Temple and Schur bounds for Cu₃Cr₂ as a trigonal bipyramid without equatorial bonds

Sites 1, 2, 3 are Cu²⁺ (s = 1/2); sites 4, 5 are Cr³⁺ (s = 3/2). H = Σ J Sᵢ·Sⱼ over 6 bonds (model values, cm⁻¹):
J = 12 on 1–5
J = 10 on 1–4, 2–5, 3–4, 3–5
J = 9 on 2–4
Bound E(S), the lowest energy of total spin S, and find the ground state's spin.

Bounds are rounded outwards (lower ones down, upper ones up), and the terms of Schur's sum are rounded up. Errors and differences come from the printed numbers.

With S(…) summing spins, H is H₀ = 10 S(1,2,3)·S(4,5) plus V = 2 S₁·S₅ − S₂·S₄. If S(1,3), S(1,2,3) and S(4,5) have spins a, b and c, H₀ has Kambe's levels ε = −5 b(b+1) − 5 c(c+1) + 5 S(S+1). Piece by piece,
  2 S₁·S₅ ≥ −2×(1/2)×(3/2 + 1) = −2.5
  −S₂·S₄ ≥ −(1/2)×(3/2) = −0.75
So V ≥ −2.5 − 0.75 = −3.25.

By Weyl, a sector's nth level is at least its nth ε − 3.25; ρ is this bound for n = 2. Its first Kambe state has ⟨H⟩ = η ≥ E, where each bond of V adds J × projection factors × the dot product of the groups it joins. V's squared elements w to other states follow from 6j symbols, and only nonzero ones are listed. Temple gives E ≥ η − Σw/(ρ − η) if η < ρ. The Schur complement gives E ≥ L if L < ρ and Σ w/(ε − 3.25 − L) ≤ η − L.

S = 3/2, 8 multiplets: (a, b, c) = (1, 3/2, 3) at ε = −60, (1, 3/2, 2) at −30, (0, 1/2, 2) at −15, (1, 1/2, 2) at −15, …
  η = −60 + 2×(1/3)×(1/2)×(−6) − 1×(1/3)×(1/2)×(−6) = −61, and ρ = −33.25.
  To (1, 3/2, 2) at −30: w = (2 + 1)²×7/80 = 0.7875
  To (0, 1/2, 2) at −15: w = 2²×21/80 = 1.05
  Temple: E ≥ −61 − 1.8375/27.75 ≥ −61.0663.
  Schur: L = −61.0529 works, as 0.7875/27.8029 + 1.05/42.8029 ≤ 0.02833 + 0.02454 = 0.05287 ≤ 0.0529.

S = 1/2, 6 multiplets: (a, b, c) = (1, 3/2, 2) at ε = −45, (1, 3/2, 1) at −25, (0, 1/2, 1) at −10, (1, 1/2, 1) at −10, …
  η = −45 + 2×(1/3)×(1/2)×(−9/2) − 1×(1/3)×(1/2)×(−9/2) = −45.75, and ρ = −28.25.
  To (1, 3/2, 1) at −25: w = (2 + 1)²×1/12 = 0.75
  To (0, 1/2, 1) at −10: w = 2²×1/2 = 2
  Temple: E ≥ −45.75 − 2.75/17.5 ≥ −45.9072.
  Schur: L = −45.854 works, as 0.75/17.604 + 2/32.604 ≤ 0.04261 + 0.06135 = 0.10396 ≤ 0.104.

Diagonalization certifies −61.047255 ≤ E(3/2) ≤ −61.047254. Errors from that upper end, relative to η − E ≈ −61 + 61.047254 = 0.047254, with Schur and Ritz keeping the lowest Kambe states exactly:
  Weyl: ≥ −63.25 (4662%)
  Temple: ≥ −61.0663 (40%)
  1 state: ≥ −61.0529 (12%), ≤ −61 (100%)
  2 states: ≥ −61.0493 (4.3%), ≤ −61.0257 (46%)
  4 states: ≥ −61.047259 (0.011%), ≤ −61.047189 (0.14%)
Second-order perturbation theory, −61 − 0.7875/30 − 1.05/45 ≈ −61.0496, is too low by 5.0% of η − E.

For other spins Weyl gives E(5/2) ≥ −38.25 from (1, 3/2, 3), E(7/2) ≥ −3.25 from (1, 3/2, 3), E(9/2) ≥ 41.75 from (1, 3/2, 3). So S = 3/2 is lowest, by between −45.854 + 61.047254 = 15.193254 and −45.75 + 61.047255 = 15.297255 cm⁻¹.